The quadrupole moment Θ_zz of triplet BeAl⁺ from energy bounds alone

BeAl⁺ has a bond of 2.63 Å, with z pointing from Be to Al. Ĥ is the Coulomb Hamiltonian of 4 electrons (12 more are frozen) in 8 orbitals: 5σ² 6σ¹ 7σ¹ of Hartree–Fock (ROHF) in cc-pVTZ, and the 5 virtual combinations closest to the ANO-RCC-MB space. Its rounded integrals define a finite-basis problem, not the continuum one. Energies are in mEh, with totals counted from E(ROHF) = −256.224 Eh. The spin-averaged Fock levels are 5σ −653 (72% on Al), 6σ −380 (62% on Al), 7σ −264 (77% on Be), 2π −176 (80% on Al), 3π −60 (80% on Be) and 8σ 50 (57% on Be). Percentages are uncertified weights of orbitals on atoms and, below, of vectors in excitations i → a of the ROHF determinant (only the largest are listed).

ψ is the lowest of 90 ³A₁ states (in C₂v), and A is the quadrupole moment Θ_zz, ½Σq(3z² − r²) over all charges q, about the centre of nuclear charge (in ea₀²). Operators are projected on these states. Enclose ⟨A⟩ in ψ from the concavity of the lowest energy of Ĥ + λA, using a sharp floor under the second level and these trial states, found anew at each λ in fixed orbitals: Ritz vectors in the Hartree–Fock determinant's Krylov spaces. Bounds are rounded outwards. Widths are taken from the printed bounds; other table entries, intermediate steps and diagnostics use unrounded values.

As exceptions, the worked example's bounds on ⟨A⟩, its δ, each λ* and ratios quoted in the text come from the printed numbers. The Ritz bound U is rounded up, and Temple's L down.

Shell by shell, ROHF gives 33.003 (nuclei and frozen electrons) − 2×1.019 (5σ) − 9.962 (6σ) − 20.934 (7σ) ≈ 0.07. A's spectrum lies between A₋ = −49.5 and A₊ = 36.7. With ψ as a trial state, the lowest ³A₁ level of Ĥ + λ(A − 0.1) obeys E₀(λ) ≤ E₀(0) + λ(⟨A⟩ − 0.1). So ⟨A⟩ is enclosed by a Ritz bound U ≥ E₀(0) and Temple's L = E − σ²/(β − E) ≤ E₀(±λ), where E and σ are a trial state's mean energy and spread. β is the second level (at λ = 0, 66% 5σ → 6σ) rounded down, and is proved by an untimed Cholesky factorization after lifting the lowest state. λ is in mEh per ea₀².

Krylov 4 (4 functions) has U = −27.711. At λ = 2, L = −29.2399 − 9.9880²/(101 + 29.2399) ≈ −30.006, so ⟨A⟩ ≥ 0.1 + (−30.006 + 27.711)/2 ≈ −1.1. At λ = −2, L = −28.2903 − 9.8134²/(109 + 28.2903) ≈ −28.992, so ⟨A⟩ ≤ 0.1 + (−27.711 + 28.992)/2 ≈ 0.8.
λ | E | σ | β | L | ⟨A⟩
−10 | −61.221 | 33.6 | −32 | −99.905 | ≤ 7.4
−5 | −34.042 | 14.7 | 59 | −36.362 | ≤ 1.9
−2 | −28.290 | 9.81 | 109 | −28.992 | ≤ 0.8
−1 | −27.713 | 9.63 | 113 | −28.373 | ≤ 0.8
−0.5 | −27.643 | 9.69 | 111 | −28.321 | ≤ 1.4
0 | −27.712 | 9.79 | 110 | −28.408 | –
0.5 | −27.912 | 9.89 | 108 | −28.632 | ≥ −1.8
1 | −28.237 | 9.96 | 106 | −28.976 | ≥ −1.2
2 | −29.240 | 9.99 | 101 | −30.006 | ≥ −1.1
5 | −34.734 | 10.1 | 83 | −35.595 | ≥ −1.5
10 | −51.030 | 17.2 | 33 | −54.545 | ≥ −2.6

Summed over excited states, the uncertified curvature −E₀″(0) is χ = 2×5.38²/248 (62% 7σ → 8σ) + 2×2.32²/268 (25% 5σ 7σ → 2π²) + 2×5.22²/347 (64% 6σ → 8σ) + 2×2.09²/500 (31% 5σ 6σ → 2π 3π) + … ≈ 0.524. If the uncertainty δ = U − L(0) = 0.697 and χ stayed constant, ±λ would give a width of 2δ/λ + χλ, which is least, 1.7, at λ* = √(1.394/0.524) ≈ 1.6. Of the actual 1.9, rounding aside, about 59% comes from curvature, 29% from the errors of L and the rest from the error of U.

For each trial space, trying round λ in a range set by λ*, the excitation gap and A's spread, and with the width in units of 0.250, the distance from ROHF's 0.068 to the uncertified true −0.182:
trial | dimension | ms each | δ | λ* | best λ tried | lower | upper | width
ROHF | 1 | <0.1 | 140 | 23 | ±5 | −42 | A₊ | 310
Krylov 2 | 2 | 0.2 | 11 | 6.5 | 5, −2 | −4 | 7 | 44
Krylov 4 | 4 | 0.3 | 0.70 | 1.6 | ±2 | −1.1 | 0.8 | 7.6
Krylov 6 | 6 | 0.5 | 0.047 | 0.42 | ±0.5 | −0.41 | 0.05 | 1.8
Krylov 8 | 8 | 0.7 | 0.0038 | 0.12 | ±0.1 | −0.26 | −0.12 | 0.56

From Krylov 4 to Krylov 8, δ shrinks 180-fold and the width 14-fold. The ROHF value, 0.068, is first excluded by Krylov 6, and Krylov 8 proves that correlation in this space lowers ⟨A⟩ by 0.18 to 0.33 ea₀². ⟨A⟩ is negative, as Krylov 8 is the first to prove; ROHF has it wrong. Of the uncertified shift, −0.250, changes of occupation (chiefly 5σ −0.076, 7σ −0.009, 2π +0.048, 3π +0.015 and 8σ +0.029) supply −0.173. The other −0.077 is off-diagonal, A_pq times the density matrix, with its largest terms from 6σ–8σ (2×4.43×0.0511 ≈ 0.45), 7σ–8σ (2×6.20×(−0.0362) ≈ −0.45) and 5σ–7σ (2×2.25×(−0.0288) ≈ −0.13).

Varying Be–Al, with new orbitals but λ kept near its best value above, Krylov 8 gives:
Be–Al | ROHF value | β − U | δ | λ | lower | upper
2.30 Å | −2.62 | 166 | 0.0024 | ±0.1 | −2.585 | −2.506
2.63 Å | 0.07 | 138 | 0.0038 | ±0.1 | −0.26 | −0.12
3.10 Å | 3.47 | 111 | 0.0085 | ±0.1 | 3.33 | 3.61
3.60 Å | 6.51 | 95 | 0.0088 | ±0.1 | 6.42 | 6.81
4.20 Å | 9.55 | 81 | 0.0037 | ±0.05 | 9.16 | 9.53

So ⟨A⟩ rises at each step from 2.30 Å to 4.20 Å, and it has opposite signs at 2.63 Å and 3.10 Å.